Raising a lower bound with T1 and T2 operators, a few at a time: the π electrons of acrylamide with its C2–C3 bond stretched to 1.95 Å

Acrylamide (C₃H₅NO, SMILES C=CC(N)=O, with its heavy atoms numbered from the left), with its C2–C3 bond stretched from 1.49 to 1.95 Å. Bond lengths in Å: C1–C2 1.32; C3–O 1.21. We keep 6 electrons in 5 delocalized RHF/6-31G orbitals, named by their main parts, and freeze the other 32. Filled in the mean field: 1 = p(C3) + p(N) + p(O), 2 = p(N) − p(O), 3 = p(C1) + p(C2). Empty: 4 = p(C1) − p(C2) − p(C3) + p(N) + p(O), 5 = p(C1) − p(C2) + p(C3) − p(N) − p(O).

Let a_p and b_p remove an up and a down electron from orbital p, and E_pq = a_p†a_q + b_p†b_q. Then H = Σ h_pq E_pq + ½ Σ (pq|rs) (E_pq E_rs − δ_qr E_ps) is defined by these rounded integrals, with h_pq = h_qp and (pq|rs) = (qp|rs) = (rs|pq). Any others are set to zero. That can drop small repulsion integrals, apart from their mean field, which we add to h. With that and the rounding, this H is only a model of the active space. Energies are in millihartree.
h11 = −2047, h22 = −1878, h33 = −1528, h44 = −1444, h55 = −1451, h12 = 23, h13 = 39, h14 = 28, h15 = −31, h23 = −30, h24 = −7, h25 = −14, h34 = 95, h35 = 40, h45 = 219
(11|11) = 430, (11|22) = 415, (11|33) = 189, (11|44) = 299, (11|55) = 338, (22|22) = 459, (22|33) = 169, (22|44) = 266, (22|55) = 294, (33|33) = 438, (33|44) = 343, (33|55) = 322, (44|44) = 352, (44|55) = 355, (55|55) = 376
(12|12) = 161, (13|13) = 9, (14|14) = 49, (15|15) = 59, (23|23) = 7, (24|24) = 44, (25|25) = 47, (34|34) = 80, (35|35) = 65, (45|45) = 155
(11|12) = −26, (11|13) = −29, (11|15) = 5, (11|23) = 23, (11|24) = −9, (11|25) = 13, (11|34) = −33, (11|45) = −134, (22|12) = 26, (22|13) = −30, (22|14) = 44, (22|15) = −39, (22|23) = 20, (22|24) = 9, (22|34) = −31, (22|45) = −116, (33|12) = −15, (33|13) = 28, (33|14) = −18, (33|15) = 8, (33|23) = −20, (33|34) = 12, (33|35) = −20, (33|45) = 125, (44|12) = −29, (44|14) = −22, (44|15) = 23, (44|24) = −8, (44|25) = 8, (44|34) = 5, (44|45) = 13, (55|12) = −34, (55|14) = −31, (55|15) = 33, (55|24) = −7, (55|25) = 10, (55|34) = −20, (55|35) = −21, (55|45) = −26
(12|13) = 16, (12|14) = −12, (12|15) = 12, (12|23) = −23, (12|24) = 79, (12|25) = −80, (12|34) = 6, (12|35) = −13, (12|45) = 21, (13|14) = −9, (13|15) = 7, (13|23) = −7, (13|24) = 9, (13|25) = −9, (13|35) = −7, (13|45) = 29, (14|15) = −52, (14|23) = 8, (14|24) = −16, (14|25) = 16, (14|34) = 6, (14|35) = 17, (14|45) = 5, (15|23) = −7, (15|24) = 17, (15|25) = −19, (15|34) = 7, (15|45) = −17, (23|24) = −12, (23|25) = 13, (23|34) = −5, (23|45) = −23, (24|25) = −45, (24|35) = −14, (24|45) = 6, (25|34) = −9, (25|45) = −8, (34|35) = 65, (34|45) = 27, (35|45) = −6

E₀ is the lowest energy of this finite-basis H for N↑ = 3 up and N↓ = 3 down electrons. Write u_p = a_p†a_p and d_p = b_p†b_p for the occupations. ⟨H⟩ is linear in the moments, the expectation values of normal-ordered products, which make up the reduced density matrices (RDMs). As H is real, we can take the state to be real, so that a product and its adjoint have the same moment. We also average every state over exchanging up and down, so that ⟨d1⟩ = ⟨u1⟩ and so on. Minimizing ⟨H⟩ over all values of the moments that meet a chosen set of necessary conditions is a semidefinite program, and gives a lower bound (the variational 2-RDM method, or bootstrap).

The N-representability conditions that we impose are:
- Sum rules: ⟨(N↑ − 3)X⟩ = ⟨(N↓ − 3)X⟩ = 0, where X is 1, a_p†a_q or b_p†b_q.
- The square O†O has ⟨O†O⟩ ≥ 0 for every real combination O of the operators in a chosen basis, so that their moment matrix ⟨A†B⟩ is positive semidefinite. It has a block for each way of changing N↑ and N↓, up to exchanging them: a†a (with b†b and 1), a†b, aa, ba, a†a†, a†b†, a and a†. Complete blocks give the P (pair), Q (hole pair) and G (particle–hole) conditions.

For a cubic operator O, the three-body terms cancel in the anticommutator {O†, O} = O†O + OO†, which we take as its square. So ⟨{O†, O}⟩ ≥ 0 is one more condition on the same moments (Erdahl). Cubic operators in the basis get blocks of their own, with entries ⟨{A†, B}⟩. The blocks are a†aa (with b†ba) and b†aa, which if complete give the T2 condition, and aaa and baa, which give T1. As in the T2′ condition, block a†aa can also take linear operators L′ and L″, through ⟨(O + L′)†(O + L′) + (O + L″)(O + L″)†⟩ ≥ 0.

This H is small enough to diagonalize, so we do that first. To make a trial state, we take the main kets of the exact lowest state, and optimize and round their amplitudes. This trial state, which we don't normalize, gives an upper bound. In its kets, pq creates the singlet pair a_p†b_q† + a_q†b_p†, and pp creates a_p†b_p†.
ψ = 1000|11 22 33⟩ − 130|11 22 44⟩ − 100|11 22 45⟩ − 84|11 22 55⟩ − 52|22 33 55⟩ − 51|11 33 44⟩ + 49|11 33 45⟩ − 47|11 33 55⟩ + 47|22 33 45⟩ − 46|22 33 44⟩ − 25|12 33 55⟩ − 24|12 33 44⟩ + 23|12 33 45⟩ − 21|14 22 33⟩ + 21|15 22 33⟩ + 21|22 44 55⟩ + 20|11 44 55⟩ + 20|13 22 45⟩ − 19|11 23 45⟩ + 16|11 22 34⟩ + 15|11 24 33⟩ − 13|11 25 33⟩ + 10|12 44 55⟩ + 10|15 22 34⟩ − 8|11 25 34⟩ − 5|11 22 35⟩ + 5|11 23 44⟩ − 5|11 23 55⟩ − 5|15 22 44⟩ + 4|11 25 44⟩ − 4|11 34 55⟩ + 4|13 22 55⟩ − 3|11 24 55⟩ + 3|14 22 55⟩ − 3|22 34 55⟩ − 2|12 34 55⟩ + |22 35 44⟩
Its energy is U ≈ −6893.985, and its correlation energy, counted from its first ket, is 53. The orbitals hold 1.97, 1.98, 1.91, 0.08 and 0.06 electrons. By the gap we mean U minus the lower bound, and by a gain or loss a rise or fall of the lower bound. We also use E₀ to judge our progress and decide when to stop.

We start with every linear and quadratic operator in the basis. The bound is then −6894.664.

At each step we look for single operators or small groups that would rule out the current minimizer, and shortlist them, mainly by cheap estimates that use ψ. We try each candidate by solving again, and keep the one that raises the bound most per operator. Those that we show or work through are picked afterwards: the winner, and a sample that favours large gains and violations. Choices are made before rounding, and ties or very near ties are broken arbitrarily. Gains, losses and computed bounds follow from the rounded gaps, so a very small gain or loss shows as zero. Moments, matrix entries, weights and other diagnostics are each rounded from unrounded values, so they can disagree in the last digits, or show as zero when small. Numbers are computed in floating point unless they are called proved. Proved bounds are rounded outwards, and the windows between them come from the printed numbers, as do percentages. By the minimizer we mean the optimal moments, taken near their analytic centre if they aren't unique.

The dual solution is a certificate: it writes ⟨H⟩ as the bound plus nonnegative terms, such as weighted squares. A term's slack is its value in ψ, so the slacks add up to the gap and show where the bound, or ψ, falls short. In a tight certificate, an operator's square can therefore have a large weight only if the operator nearly annihilates ψ. A certificate's split into squares isn't unique, so squares that we quote in different places can come from different splits.

Step 1. The gap is 0.679. We try 24 candidates, and show 7.
Terms with most slack, taking at most one from each block: the square of a3†a4 + b3†b4 + 0.86 a3†a5 − 1.51 + … with weight 88 has 0.08; the square of b5a5 − 0.88 b5a4 − 0.88 b4a5 + 0.8 b4a4 + … with weight 30 has 0.07.
Gains from some candidates: u3a4, b3†b4a3 and d3a4 → 0.009; b1†a5a3, b2†a5a3 and b3†a4a3 → 0.020; b3†a3a1, b3†a3a2 and b5†a5a3 → 0.061; b3†a5a3, b4†a5a4 and b5†a5a3 → 0.014; b5†a4a3 and b5†a5a3 → 0.036; b4a4a3 and b4a5a3 → 0.027; b4a4a3, b4a5a3 and b3a5a4 → 0.044.
A larger group can help where its members can't. So when progress is slow, we may also add many of a block's operators at once, and repeatedly drop those that the certificate needs least. Of the groups along the way that are small enough for one step (never over 14) and keep over 15% of the gain that the pruning starts with, we take the one that gains most per operator. Blocks that are hardly violated or lack fewer than four operators are left out. A dash means that the operators added gain too little to be worth pruning, or that pruning left no such group. In block a†aa the pruning starts from only 64 of the missing operators.
block | lowest eigenvalue if complete | missing operators | gain from all | group left by pruning | its gain | per operator
a†aa | −0.0069 | 185 | 0.660 | b1†b3a3, d3a4, b4†b3a4, b4†b3a5, b5†b3a4, b5†b4a4, b5†b1a5, b5†b2a5, b5†b3a5 | 0.143 | 0.016
b†aa | −0.0030 | 50 | 0.617 | b1†a4a1, b1†a4a3, b2†a4a2, b2†a4a3, b3†a4a1, b3†a4a2, b3†a4a3, b3†a5a3, b4†a5a3, b4†a5a4, b5†a5a4 | 0.331 | 0.030
baa | −0.0028 | 50 | 0.576 | b1a2a1, b2a2a1, b4a4a1, b5a4a1, b4a5a1, b5a5a1, b4a4a2, b5a4a2, b4a5a2, b5a5a2, b4a4a3, b5a4a3, b4a5a3, b5a5a3 | 0.218 | 0.016
We keep b1†a4a1, b1†a4a3, b2†a4a2, b2†a4a3, b3†a4a1, b3†a4a2, b3†a4a3, b3†a5a3, b4†a5a3, b4†a5a4 and b5†a5a4.

If a square averages to −v at the minimizer, forcing it up to zero should raise the bound by about kv²/2, where k is its stiffness. A new operator often gains more than that, since it allows other squares too. One extra solve gives the stiffness of every square: 1/k = gᵀ(∇²Φ)⁻¹g, where g is the gradient of that average with respect to the independent moments, and Φ = −μ Σ log det is the interior-point solver's barrier, summed over the blocks and scalar inequalities, at the central path's point with μ = gap/200.

Step 2. The gap is 0.348. We try 29 candidates, and show 6.
Slack in each block or other part of the certificate, leaving out any that rounds to zero: a†a 0.167, a†b 0.019, ba 0.042, a†a† 0.027, a†b† 0.058, b†aa 0.035.
The minimizer has ⟨u1u5⟩ = 0.0221 (0.0229 in ψ). For A = b2†a4a2, B = b2†a5a1, C = b2†a4a3 and D = b3†a4a1,
⟨{A†, A}⟩ = ⟨u2⟩ + ⟨u2u4⟩ − ⟨u2d2⟩ − ⟨u2d4⟩ = 0.00249
⟨{A†, B}⟩ = ⟨a1†a5†a4a2⟩ = −0.00442, ⟨{B†, B}⟩ = ⟨u2⟩ + ⟨u1u5⟩ − ⟨u1d2⟩ − ⟨u2d5⟩ = 0.00921
⟨{A†, C}⟩ = −⟨d2a2†a3⟩ + ⟨u4a2†a3⟩ = −0.00183, ⟨{B†, C}⟩ = ⟨a1†a5†a4a3⟩ = −0.00265, ⟨{C†, C}⟩ = ⟨u2⟩ − ⟨u2d3⟩ − ⟨u2d4⟩ + ⟨u3u4⟩ = 0.0213
⟨{A†, D}⟩ = −⟨a1†b2†b3a2⟩ = 0.0007, ⟨{B†, D}⟩ = −⟨a2†b4†b5a3⟩ = −0.0046, ⟨{C†, D}⟩ = −⟨a1†b2†b3a3⟩ = 0.0004, ⟨{D†, D}⟩ = ⟨u3⟩ + ⟨u1u4⟩ − ⟨u1d3⟩ − ⟨u3d4⟩ = 0.031
So O = A + 0.5B + 0.15C + 0.06D has ⟨{O†, O}⟩ = −0.00017, against 0.00029 in ψ.
Adding b2†a5a1 would give the enlarged matrix the lowest eigenvalue −0.00022, whose eigenvector's square has stiffness 68000, which suggests a gain of 0.002. It gains 0.004.
Other candidates:
add | lowest eigenvector of the enlarged matrix | eigenvalue −v | eigenvector's square in ψ | k | kv²/2 | gain
b2†a5a2 | 0.7 b4†a5a4 + 0.5 b3†a4a3 + 0.4 b5†a5a4 + 0.09 b2†a5a2 + … | −0.000015 | 0.000082 | 7000000 | 0.001 | 0.002
b3†a5a1 | 0.9 b3†a5a3 + 0.2 b3†a5a1 + 0.2 b5†a5a4 + 0.2 b4†a5a4 + … | −0.000059 | 0.000068 | 410000 | 0.001 | 0.001
b4†a3a2 | 0.8 b3†a4a3 + 0.4 b5†a5a4 + 0.2 b3†a5a3 + 0.011 b4†a3a2 + … | −0.000038 | 0.000043 | 7700000 | 0.006 | 0.007
b4†a4a3 | 0.7 b3†a4a3 − 0.3 b2†a4a2 + 0.3 b3†a5a3 − 0.3 b4†a4a3 + … | −0.00015 | 0.00012 | 400000 | 0.005 | 0.013
b5†a5a3 | 0.6 b3†a4a3 + 0.5 b3†a5a3 + 0.3 b5†a5a3 − 0.2 b2†a4a2 + … | −0.00018 | 0.00024 | 320000 | 0.005 | 0.011
We keep b4†a4a3.

Step 3. The gap is 0.335. We try 35 candidates, and show 8.
Terms with most slack: the square of u3 + d3 + 0.71 a4†a5 − 0.97 + … with weight 88 has 0.043; the square of b5a5 − 0.74 b5a4 − 0.74 b4a5 + 0.61 b4a4 + … with weight 44 has 0.032.
The minimizer has ⟨u4d4⟩ = 0.0238 (0.0223 in ψ) and ⟨u3a1†a2⟩ = 0.0100 (0.0096 in ψ; coefficient −32 in ⟨H⟩, counting every term with this moment). For A = b1†a3a1, B = b4†a4a3, C = b5†a4a3 and D = b1†a3a2,
⟨{A†, A}⟩ = ⟨u1⟩ + ⟨u1u3⟩ − ⟨u1d1⟩ − ⟨u1d3⟩ = 0.00309
⟨{A†, B}⟩ = ⟨a1†b4†b1a4⟩ = 0.00082, ⟨{B†, B}⟩ = ⟨u4⟩ + ⟨u3u4⟩ − ⟨u3d4⟩ − ⟨u4d4⟩ = 0.01585
⟨{A†, C}⟩ = ⟨a1†b4†b1a5⟩ = −0.00040, ⟨{B†, C}⟩ = ⟨a4†a5⟩ − ⟨d3a4†a5⟩ − ⟨d4a4†a5⟩ = 0.01311, ⟨{C†, C}⟩ = ⟨u5⟩ + ⟨u3u4⟩ − ⟨u3d5⟩ − ⟨u4d5⟩ = 0.01255
⟨{A†, D}⟩ = −⟨d1a1†a2⟩ + ⟨u3a1†a2⟩ = 0.00454, ⟨{B†, D}⟩ = ⟨a1†b4†b2a4⟩ = −0.00062, ⟨{C†, D}⟩ = ⟨a1†b4†b2a5⟩ = 0.00043, ⟨{D†, D}⟩ = ⟨u1⟩ − ⟨u1d2⟩ − ⟨u1d3⟩ + ⟨u2u3⟩ = 0.0094
So O = A − 0.7B + 0.7C − 0.5D has ⟨{O†, O}⟩ = −0.00047, against 0.00075 in ψ.
Adding b1†a3a1, b1†a3a2 and b5†a4a3 would give eigenvalue −0.00042 and stiffness 73000, so we expect 0.006. They gain 0.010, and separately they gain 0.001, 0.000 and 0.002.
Other candidates:
add | eigenvector | −v | in ψ | k | kv²/2 | gain
b1†a3a2, b2†a3a2 | 0.8 b2†a3a2 + 0.4 b1†a3a2 − 0.2 b4†a4a3 + 0.2 b3†a4a3 + … | −0.00034 | 0.00039 | 39000 | 0.002 | 0.004
b2†a5a1 | 0.7 b2†a4a2 + 0.6 b2†a5a1 − 0.3 b1†a4a1 − 0.2 b3†a5a3 + … | −0.00032 | 0.00029 | 65000 | 0.003 | 0.006
b2†a5a2 | 0.7 b4†a5a4 + 0.5 b5†a5a4 + 0.2 b1†a4a1 + 0.1 b2†a5a2 + … | −0.000029 | 0.000089 | 1300000 | 0.001 | 0.003
b2†a5a3 | 0.8 b3†a4a3 − 0.3 b2†a4a3 − 0.2 b5†a5a4 − 0.2 b2†a5a3 + … | −0.000026 | 0.000047 | 750000 | <0.001 | 0.001
b4†a5a1 | 0.6 b3†a5a3 − 0.5 b3†a4a3 + 0.3 b4†a5a4 + 0.07 b4†a5a1 + … | −0.000038 | 0.000076 | 330000 | <0.001 | 0.001
b4†a3a2 | 0.8 b3†a4a3 + 0.4 b5†a5a4 + 0.3 b3†a5a3 + 0.011 b4†a3a2 + … | −0.000039 | 0.000046 | 7300000 | 0.006 | 0.009
b5†a5a1 | 0.9 b3†a4a3 + 0.3 b3†a5a3 − 0.2 b5†a5a4 + 0.04 b5†a5a1 + … | −0.000016 | 0.000070 | 4100000 | 0.001 | 0.003
We keep b4†a3a2.

Step 4. The gap is 0.326. We try 35 candidates, and show 6.
Gains from some candidates: b1†a5a1, b2†a4a1, b2†a5a1, b2†a5a2 and b4†a4a2 → 0.030; b1†a5a2 → 0.005; b1†a5a3 → 0.002; b2†a5a1 → 0.004; b3†a3a1 → 0.006; b4†a3a1 → 0.005.
We again add many operators at once and prune them. In block a†aa the pruning starts from only 64 of the missing operators.
block | lowest eigenvalue if complete | missing operators | gain from all | group left by pruning | its gain | per operator
a†aa | −0.0033 | 185 | 0.307 | – | – | –
b†aa | −0.0013 | 37 | 0.264 | b1†a5a4, b2†a5a4, b5†a4a1, b5†a4a2, b5†a4a3, b5†a5a3 | 0.055 | 0.0092
baa | −0.00086 | 50 | 0.226 | b1a2a1, b4a4a1, b5a4a1, b4a5a1, b5a5a1, b4a4a2, b5a4a2, b4a5a2, b5a5a2, b4a4a3 | 0.047 | 0.0047
We keep b1†a5a4, b2†a5a4, b5†a4a1, b5†a4a2, b5†a4a3 and b5†a5a3.

Step 5. The gap is 0.271. We try 30 candidates, and show 10.
The minimizer has ⟨u1u5⟩ = 0.0222 (0.0229 in ψ) and ⟨a1†a5†a4a2⟩ = −0.00454 (−0.00434 in ψ; coefficient 20 in ⟨H⟩). For A = b2†a4a2, B = b2†a5a1, C = b2†a4a3 and D = b3†a4a1,
⟨{A†, A}⟩ = ⟨u2⟩ + ⟨u2u4⟩ − ⟨u2d2⟩ − ⟨u2d4⟩ = 0.00260
⟨{A†, B}⟩ = ⟨a1†a5†a4a2⟩ = −0.00454, ⟨{B†, B}⟩ = ⟨u2⟩ + ⟨u1u5⟩ − ⟨u1d2⟩ − ⟨u2d5⟩ = 0.00932
⟨{A†, C}⟩ = −⟨d2a2†a3⟩ + ⟨u4a2†a3⟩ = −0.00177, ⟨{B†, C}⟩ = ⟨a1†a5†a4a3⟩ = −0.00275, ⟨{C†, C}⟩ = ⟨u2⟩ − ⟨u2d3⟩ − ⟨u2d4⟩ + ⟨u3u4⟩ = 0.0215
⟨{A†, D}⟩ = −⟨a1†b2†b3a2⟩ = 0.0007, ⟨{B†, D}⟩ = −⟨a2†b4†b5a3⟩ = −0.0047, ⟨{C†, D}⟩ = −⟨a1†b2†b3a3⟩ = 0.0003, ⟨{D†, D}⟩ = ⟨u3⟩ + ⟨u1u4⟩ − ⟨u1d3⟩ − ⟨u3d4⟩ = 0.032
So O = A + 0.6B + 0.15C + 0.06D has ⟨{O†, O}⟩ = −0.00017, against 0.00037 in ψ.
Adding b2†a5a1 would give eigenvalue −0.00029 and stiffness 63000, so we expect 0.003. It gains 0.004.
Other candidates:
add | eigenvector | −v | in ψ | k | kv²/2 | gain
b1†a2a1 | 0.7 b2†a4a2 + 0.6 b1†a4a1 + 0.2 b3†a4a3 − 0.1 b1†a2a1 + … | −0.000019 | 0.000039 | 2100000 | <0.001 | 0.001
b1†a3a1, b1†a3a2 | 0.7 b1†a3a1 − 0.4 b1†a3a2 + 0.4 b5†a4a3 + 0.3 b4†a5a3 + … | −0.00043 | 0.00045 | 53000 | 0.005 | 0.008
b1†a3a1, b1†a3a2, b2†a3a1 | 0.6 b1†a3a2 − 0.5 b1†a3a1 − 0.4 b5†a4a3 − 0.3 b4†a5a3 + … | −0.00055 | 0.00039 | 58000 | 0.009 | 0.014
b1†a5a2 | 0.6 b1†a4a1 + 0.5 b1†a5a2 − 0.4 b2†a4a2 + 0.3 b5†a5a4 + … | −0.00020 | 0.00027 | 75000 | 0.002 | 0.003
b1†a5a3 | 0.5 b3†a4a3 + 0.4 b3†a5a3 − 0.4 b1†a4a3 − 0.4 b1†a5a3 + … | −0.00023 | 0.00021 | 180000 | 0.005 | 0.008
b3†a5a4 | 0.7 b4†a5a3 + 0.5 b4†a4a3 − 0.3 b5†a5a4 − 0.03 b3†a5a4 + … | −0.00024 | 0.00010 | 540000 | 0.016 | 0.021
b4†a5a1 | 0.5 b4†a5a1 + 0.5 b5†a5a4 − 0.4 b4†a5a4 + 0.4 b5†a4a1 + … | −0.00044 | 0.00022 | 89000 | 0.009 | 0.010
b4†a4a2 | 0.7 b4†a5a4 − 0.5 b5†a5a4 − 0.4 b2†a4a2 − 0.1 b4†a4a2 + … | −0.00012 | 0.00019 | 540000 | 0.004 | 0.007
b4†a5a2 | 0.6 b5†a5a4 + 0.4 b4†a5a2 + 0.3 b3†a4a3 + 0.3 b2†a4a2 + … | −0.00012 | 0.00018 | 190000 | 0.001 | 0.006
We keep b3†a5a4.

Step 6. The gap is 0.250. We try 29 candidates, and show 9.
Terms with most slack: the square of u3 + d3 + 0.77 a4†a5 + 0.77 b4†b5 + … with weight 73 has 0.036; the square of b5†a5a3 + 0.99 b5†a4a3 − 0.91 b4†a5a3 − 0.8 b4†a4a3 + … with weight 67 has 0.014; the square of a1†a5† − 0.77 a1†a4† + 0.58 a3†a4† + 0.5 a2†a4† + … with weight 39 has 0.014.
The minimizer has ⟨a1†a4†a5a2⟩ = −0.0052 (−0.0047 in ψ; coefficient 16 in ⟨H⟩). For A = b1†a4a1, B = b1†a5a2, C = b1†a4a3 and D = b1†a5a4,
⟨{A†, A}⟩ = ⟨u1⟩ + ⟨u1u4⟩ − ⟨u1d1⟩ − ⟨u1d4⟩ = 0.002701
⟨{A†, B}⟩ = ⟨a1†a4†a5a2⟩ = −0.005166, ⟨{B†, B}⟩ = ⟨u1⟩ − ⟨u1d2⟩ − ⟨u1d5⟩ + ⟨u2u5⟩ = 0.01105
⟨{A†, C}⟩ = −⟨d1a1†a3⟩ + ⟨u4a1†a3⟩ = 0.00079, ⟨{B†, C}⟩ = ⟨a2†a5†a4a3⟩ = 0.00209, ⟨{C†, C}⟩ = ⟨u1⟩ − ⟨u1d3⟩ − ⟨u1d4⟩ + ⟨u3u4⟩ = 0.0205
⟨{A†, D}⟩ = ⟨d1a1†a5⟩ − ⟨u4a1†a5⟩ = 0.0190, ⟨{B†, D}⟩ = −⟨d1a2†a4⟩ + ⟨u5a2†a4⟩ = −0.0114, ⟨{C†, D}⟩ = ⟨d1a3†a5⟩ − ⟨u4a3†a5⟩ = −0.006, ⟨{D†, D}⟩ = ⟨u1⟩ − ⟨u1d4⟩ − ⟨u1d5⟩ + ⟨u4u5⟩ = 0.93
So O = A + 0.5B − 0.1C − 0.015D has ⟨{O†, O}⟩ = −0.000072, against 0.00039 in ψ.
Adding b1†a5a2 would give eigenvalue −0.00026 and stiffness 62000, so we expect 0.002. It gains 0.002.
Other candidates:
add | eigenvector | −v | in ψ | k | kv²/2 | gain
b1†a2a1 | 0.7 b2†a4a2 + 0.7 b1†a4a1 − 0.1 b1†a2a1 + 0.1 b3†a4a3 + … | −0.000019 | 0.000035 | 2200000 | <0.001 | 0.001
b4†a4a1 | 0.6 b4†a5a4 + 0.5 b5†a4a3 + 0.4 b5†a5a3 − 0.07 b4†a4a1 + … | −0.000035 | 0.000079 | 2200000 | 0.001 | 0.005
b4†a5a1 | 0.5 b5†a5a4 + 0.5 b4†a5a1 − 0.4 b4†a5a4 + 0.3 b5†a4a1 + … | −0.00038 | 0.00017 | 89000 | 0.006 | 0.010
b4†a5a1, b4†a4a2 | 0.5 b4†a5a1 + 0.5 b5†a5a4 − 0.5 b4†a5a4 + 0.3 b5†a4a1 + … | −0.00063 | 0.00027 | 91000 | 0.018 | 0.028
b4†a5a1, b4†a4a2, b5†a5a1 | 0.5 b4†a5a1 + 0.5 b5†a5a4 − 0.4 b4†a5a4 + 0.3 b2†a4a2 + … | −0.00071 | 0.00034 | 81000 | 0.020 | 0.034
b4†a5a2 | 0.6 b5†a5a4 + 0.4 b3†a4a3 + 0.4 b2†a4a2 + 0.3 b4†a5a2 + … | −0.00011 | 0.00015 | 190000 | 0.001 | 0.006
b5†a3a1 | 0.6 b5†a4a3 + 0.4 b4†a5a3 + 0.4 b4†a5a4 − 0.03 b5†a3a1 + … | −0.00018 | 0.00014 | 510000 | 0.008 | 0.012
b5†a5a2 | 0.7 b4†a5a4 − 0.5 b5†a5a4 − 0.4 b2†a4a2 + 0.2 b5†a5a2 + … | −0.00015 | 0.00022 | 470000 | 0.005 | 0.012
We keep b4†a5a1 and b4†a4a2.

Step 7. The gap is 0.222. We try 30 candidates, and show 6.
add | eigenvector | −v | in ψ | k | kv²/2 | gain
b2†a5a1 | 0.6 b2†a4a2 + 0.5 b2†a5a1 − 0.4 b1†a4a1 + 0.2 b5†a4a3 + … | −0.00030 | 0.00029 | 63000 | 0.003 | 0.005
b3†a5a1 | 0.8 b3†a5a3 + 0.2 b5†a4a3 + 0.2 b2†a4a2 + 0.2 b3†a5a1 + … | −0.000035 | 0.000066 | 710000 | <0.001 | 0.002
b4†a2a1 | 0.5 b5†a4a3 + 0.4 b4†a5a3 + 0.3 b3†a4a3 − 0.005 b4†a2a1 + … | −0.000014 | 0.000072 | 920000 | <0.001 | 0.001
b4†a3a1 | 0.7 b3†a4a3 + 0.5 b5†a5a4 − 0.2 b5†a4a3 − 0.017 b4†a3a1 + … | −0.000033 | 0.000086 | 2500000 | 0.001 | 0.003
b4†a5a2 | 0.5 b4†a5a2 + 0.5 b5†a5a4 + 0.3 b5†a4a2 + 0.3 b5†a4a3 + … | −0.00035 | 0.00010 | 110000 | 0.007 | 0.017
b5†a5a1 | 0.6 b4†a5a4 − 0.5 b4†a5a3 − 0.4 b4†a4a3 + 0.2 b5†a5a1 + … | −0.000080 | 0.00017 | 340000 | 0.001 | 0.006
We keep b4†a5a2. Since b4†a5a2 takes an electron from the nearly empty orbital 5, and its adjoint puts an electron into the nearly full p(N) − p(O), both nearly annihilate ψ, and its square averages to only 0.013 there. The new certificate has b4†a5a2 in the square of b5†a4a3 + 0.89 b3†a4a3 + 0.78 b5†a5a3 − 0.64 b4†a5a1 + 0.6 b4†a5a2 + …, with weight 37, and its cross terms with b4†a5a2 supply −29 of the coefficient −60 of ⟨u5a1†a2⟩ in ⟨H⟩.

Step 8. The gap is 0.205. We try 30 candidates, and show 5.
Gains from some candidates: b1†a3a1, b1†a3a2, b3†a3a1 and b3†a3a2 → 0.027; b2†a5a1 → 0.004; b2†a5a2 → 0.001; b3†a3a2 → 0.004; b4†a3a1 → 0.003.
We again add many operators at once and prune them. In block a†aa the pruning starts from only 64 of the missing operators.
block | lowest eigenvalue if complete | missing operators | gain from all | group left by pruning | its gain | per operator
a†aa | −0.0018 | 185 | 0.186 | – | – | –
b†aa | −0.00085 | 27 | 0.143 | b1†a5a1, b2†a5a2, b3†a3a1, b3†a3a2 | 0.035 | 0.0088
baa | −0.00043 | 50 | 0.130 | – | – | –
We keep b1†a5a1, b2†a5a2, b3†a3a1 and b3†a3a2.

At step 2 we also tried adding many operators at once and pruning them, but got no better small group. With 27 operators added, the bound is −6894.155 and the gap is 0.170. We stop here to keep the program small.

To judge what completing one block would gain, we can add up kv²/2 over the negative eigenvectors that it would have at the last minimizer:
block | lowest eigenvalue | Σ kv²/2 | gain
a†aa | −0.0014 | 0.39 | 0.151
b†aa | −0.00066 | 0.059 | 0.108
aaa | 0 | 0 | 0.000
baa | −0.00035 | 0.064 | 0.101
Completing every cubic block would leave a gap of 0.019.

Call an orbital full if it holds over 1.5 electrons in ψ, empty if under 0.5, and otherwise half-full. This is what the bound loses when a whole class of operators is taken out of the basis, leaving aside the constant and any linear operators:
takes electrons from | puts them into | operators | loss
empty, full | full | 10 | 0.188
empty, empty | full | 3 | 0.081
full, full | full | 2 | 0.016
empty, full | empty | 9 | 0.188
full, full | empty | 1 | 0.010
empty, empty | empty | 2 | 0.104

A cheaper search takes the candidate with the highest score per operator at each step, without trying the others. Let −v be the lowest eigenvalue that the candidate's block would have at the minimizer, and s the average in ψ of that eigenvector's square. From the same start, each score picks up to 13 operators, and stops sooner if it finds no candidate that fits. These are its picks, and the gap after each:
By the violation v: b5†a4a3 and b5†a5a3 → 0.643; b3†a3a1 and b3†a3a2 → 0.586; b1†a3a1 → 0.555; b3†a5a3 → 0.535; b4†a5a4 → 0.516; b4†a5a3 → 0.512; b3†a4a3 and b5†a5a4 → 0.477; b2†a3a2 → 0.452; b1†a5a3 and b2†a4a3 → 0.427.
By the relative violation v/(v + s): b5†a4a3 and b5†a5a3 → 0.643; b3†a5a3 → 0.621; b4†a5a4 → 0.605; b5†a5a4 → 0.590; b3†a4a3 → 0.575; b4†a4a3 → 0.563; b4†a5a3 → 0.556; b1†a5a4 → 0.538; b1†a4a3 → 0.506; b2†a4a3 → 0.439; b3†a4a1 → 0.399; b3†a5a2 → 0.359.
By their product v²/(v + s): b5†a4a3 and b5†a5a3 → 0.643; b3†a5a3, b4†a5a3 and b4†a5a4 → 0.592; b3†a3a1 and b3†a3a2 → 0.540; b1†a3a1 and b2†a3a2 → 0.494; b3†a4a3 and b5†a5a4 → 0.452; b1†a5a3 and b2†a4a3 → 0.427.
By the estimate kv²/2, capped at gap × v/(v + s): b3†a3a1, b3†a3a2 and b5†a5a3 → 0.618; b5†a4a3 → 0.586; b1†a3a1 → 0.555; b3†a5a1 → 0.533; b3†a5a3 and b4†a5a4 → 0.500; b5†a5a4 → 0.485; b1†a4a3, b2†a4a3, b3†a4a2 and b3†a4a3 → 0.356.
The search above, which also added many operators at once and pruned them, left 0.326 after 13 operators.

The sum-of-squares certificate for the conditions that we chose, rounded to rational numbers and verified in exact arithmetic, proves E₀ ≥ −6894.156. These are some of its main squares:
weight | operator | slack
317 | a3†b3† + 0.13 a4†b4† + 0.11 a1†b3† + 0.11 a3†b1† + … | 0.002
211 | b5†a5a3 + 0.86 b5†a4a3 − 0.66 b4†a5a3 − 0.56 b4†a4a3 + … | 0.017
158 | b4†a5a4 − 0.65 b5†a5a4 − 0.48 b3†a5a3 − 0.34 b2†a4a2 + … | 0.016
123 | b3†a4a3 − 0.4 b1†a4a1 − 0.37 b2†a4a2 − 0.36 b4†a4a3 + … | 0.008
63 | b2†a4a2 + 0.97 b1†a4a1 + 0.56 b1†a5a1 + 0.55 b2†a5a2 + … | 0.005
23 | b4†a5a2 − 0.82 b4†a5a1 + 0.8 b5†a4a2 − 0.55 b5†a4a1 + … | 0.003
To see why a3†b3† and a4†b4† go together, note that a3†b3†|11 22 44⟩ = a4†b4†|11 22 33⟩. These kets have amplitudes −130 and 1000 in ψ, so they cancel in a3†b3† + 0.13 a4†b4†. Its square averages to 0.026 in ψ, against 0.042 for a3†b3† alone.
Since b4†a5a1 takes an electron from the nearly empty orbital 5, and its adjoint puts an electron into the nearly full orbital 1, both nearly annihilate ψ, and its square averages to only 0.012 there.

With the trial state, we have proved −6894.156 ≤ E₀ ≤ −6893.984, a window of 0.172, or 0.32% of ψ's correlation energy. Our earlier diagonalization gave E₀ ≈ −6894.003, so the lower bound is off by 0.153 and the upper by 0.019.